Bazley's bounds for two particles on a sphere, with Rydberg-dressed repulsion

Two spin-½ fermions on the surface of a sphere in ℝ³ have H = −½(∇₁² + ∇₂²) + V, with V = 30/(1 + r⁶) along the chord r, for unit radius. E is the second level of symmetry ¹D°, whose states are functions of r times (x₁y₂ − x₂y₁)(z₁ − z₂) + (x₁z₂ − x₂z₁)(y₁ − y₂).

Bounds are rounded outwards (lower ones down, upper ones up). Gaps come from the printed numbers.

Write the state as f(r) times the free state with orbital momenta 1 and 2. On f, H = 4 + K + V, and means ⟨…⟩ have the weight r⁵(4 − r²) on [0, 2]. Here Krᵏ = ¼k(k + 8) rᵏ − k(k + 4) rᵏ⁻², so Kr² = −12 + 5r². ⟨Krᵏ⟩ = 0 gives ⟨r²⟩ = 12/5, ⟨r⁴⟩ = 32/5, ⟨r⁶⟩ = 128/7, ⟨r⁸⟩ = 384/7 and ⟨r¹⁰⟩ = 512/3.

K has eigenfunctions f₀ = 1 and f₁ = 1 − (5/12)r², at 0 and 5, and ⟨f₁²⟩ = ⟨1 − (5/6)r² + (25/144)r⁴⟩ = 1 − 2 + 10/9 = 1/9. If P projects on the first n, Schwarz's inequality gives Bazley's V ≥ P(PV⁻¹P)⁻¹P. K plus this smaller operator is an n × n matrix with all other levels untouched, so its levels are lower bounds. V⁻¹ = (1 + r⁶)/30 needs
⟨f₀|1 + r⁶|f₀⟩ = ⟨1 + r⁶⟩ = 1 + 128/7 = 135/7
⟨f₀|1 + r⁶|f₁⟩ = ⟨1 − (5/12)r² + r⁶ − (5/12)r⁸⟩ = 1 − 1 + 128/7 − 160/7 = −32/7
⟨f₁|1 + r⁶|f₁⟩ = ⟨1 − (5/6)r² + (25/144)r⁴ + r⁶ − (5/6)r⁸ + (25/144)r¹⁰⟩ = 437/189.
Normalized, V⁻¹ ≈ [[0.6429, −0.4571], [−0.4571, 0.6937]], which is inverted before rounding.
For n = 2, inverting and adding K gives [[2.9276, 1.9294], [1.9294, 7.7132]], with second eigenvalue 5.3204 + √(2.3928² + 1.9294²) ≈ 8.394 < 12, so E − 4 ≥ 8.394.

Rayleigh–Ritz in the same functions gives upper bounds. Here are the bounds on E − 4, with gaps relative to V's shift of this level, about 5.02.
n | lower | upper | gap
2 | 8.394 | 14.564 | 123%
3 | 9.937 | 10.090 | 3.0%
4 | 9.941 | 10.045 | 2.1%
8 | 10.01757 | 10.01819 | 0.012%
16 | 10.018141488 | 10.018141536 | 9.6×10⁻⁷%
32 | 10.01814153529 | 10.01814153530 | 2.0×10⁻¹⁰%
Altogether 14.01814153529 ≤ E ≤ 14.01814153530.